Lowest level of a nonomino with repulsive walls

A B · ·
C D E F
G H I ·

In the union of these 9 unit squares, a particle has the energy ∫|∇ψ|² + ∮αψ², so that ∂ψ/∂n + αψ = 0 on the boundary. Here α = 3 on every wall. Bound the lowest eigenvalue λ, in the continuum. Where is the coarse lower bound's slack?

Bounds are rounded outwards (lower ones down, upper ones up). Gaps come from the printed bounds.

A constant ψ gives λ ≤ (3×14)/9 = 14/3. Along a straight run of squares, the energy per unit probability is at least the lowest level of an interval with the same length and end coefficients.

direction | runs | length | α at the ends | level ≥
along x | AB | 2 | 3, 3 | 1.421
along x | CDEF | 4 | 3, 3 | 0.455
along x | GHI | 3 | 3, 3 | 0.741
along y | ACG, BDH | 3 | 3, 3 | 0.741
along y | EI | 2 | 3, 3 | 1.421
along y | F | 1 | 3, 3 | 3.906

No square's two runs are cheaper than C's, so slicing gives λ ≥ 1.196.

From above, try a piecewise bilinear ψ with these corner values:

 2  5  2  ·  ·
 6 18  9  3  1
 6 20 18  5  0
 2  6  6  2  ·

Summed over A to I, ∫|∇ψ|² = (852 + 852 + 1024 + 412 + 772 + 84 + 1072 + 1024 + 852)/6 = 3472/3 and ∫ψ² = (2568 + 3018 + 6136 + 9700 + 3130 + 222 + 3112 + 6136 + 2568)/36 = 18295/18. The integral of ψ² is 800/3 where α = 3. So λ ≤ 35232/18295 ≤ 1.926.

Hersch's method gives each shared edge its own number p, and adds p∫ψ² over that edge to the energy on one side and −p∫ψ² on the other, which changes nothing in total. Each square then separates into intervals with these Robin coefficients at their ends (α at walls), and λ is at least the lowest square's level. The table gives each interval's two coefficients and its ground state, with rounded constants and coordinates measured within the square, and adds up the exact levels, each rounded down.

square | x ends: ground state | y ends: ground state | level ≥
A | (3, −0.21): sin(1.04x + 0.33) | (−0.45, 3): sin(0.797(1−y) + 0.26) | 1.077 + 0.635 = 1.712
B | (0.21, 3): sin(1.32(1−x) + 0.41) | (−0.76, 3): sinh(0.151(1−y) + 0.051) | 1.731 − 0.023 = 1.708
C | (3, −0.26): sin(0.995x + 0.32) | (0.32, 0.45): cos(0.848y − 0.36) | 0.989 + 0.719 = 1.708
D | (0.26, 0.66): cos(0.908x − 0.28) | (0.25, 0.76): cos(0.940y − 0.26) | 0.823 + 0.883 = 1.706
E | (−0.66, 1.53): sinh(0.329(1−x) + 0.22) | (0.27, 3): sin(1.35(1−y) + 0.42) | −0.109 + 1.813 = 1.704
F | (−1.53, 3): sinh(1.48(1−x) + 0.54) | (3, 3): sin(1.98y + 0.58) | −2.181 + 3.906 = 1.725
G | (3, −0.35): sin(0.909x + 0.29) | (3, −0.32): sin(0.939y + 0.30) | 0.826 + 0.881 = 1.707
H | (0.35, 0.4): cos(0.840x − 0.39) | (3, −0.25): sin(1.00y + 0.32) | 0.704 + 1.007 = 1.711
I | (−0.4, 3): sin(0.856(1−x) + 0.28) | (3, −0.27): sin(0.986y + 0.32) | 0.732 + 0.972 = 1.704

Hence λ ≥ 1.704, set by E and I. Subdividing tightens this. Each row below uses the optimal p on its grid for the lower bound, and Rayleigh–Ritz with piecewise biquadratic functions for the upper one. Graded parts grow as 1:3:5:… from both ends.

parts per side | numbers p | functions | lower | upper | gap/upper | time
1 | 11 | 51 | 1.708 | 1.732 | 1.4% | 8 ms
2 equal | 58 | 173 | 1.7203 | 1.7286 | 0.48% | 10 ms
4 graded | 260 | 633 | 1.7256 | 1.7281 | 0.14% | 20 ms
8 graded | 1096 | 2417 | 1.72729 | 1.72794 | 0.038% | 70 ms
16 graded | 4496 | 9441 | 1.72776 | 1.72793 | 0.0098% | 0.3 s

With undivided squares, the best p makes all 9 levels equal, and their Lagrange multipliers act as probabilities. On the best trial state the 9 inequalities have a total slack of 1.72793 − 1.708 ≈ 0.020. The shares, uncertified, are:

square | multiplier | trial probability | slack
D | 27.4% | 27.4% | 47.2%
H | 16.3% | 16.5% | 2.1%
C | 15.6% | 16.0% | 1.6%
E | 9.9% | 9.5% | 20.1%
G | 7.9% | 8.4% | 0.1%
B | 8.1% | 8.0% | 18.6%
I | 7.4% | 7.1% | 1.4%
A | 6.6% | 6.3% | 0.8%
F | 0.8% | 0.8% | 8.1%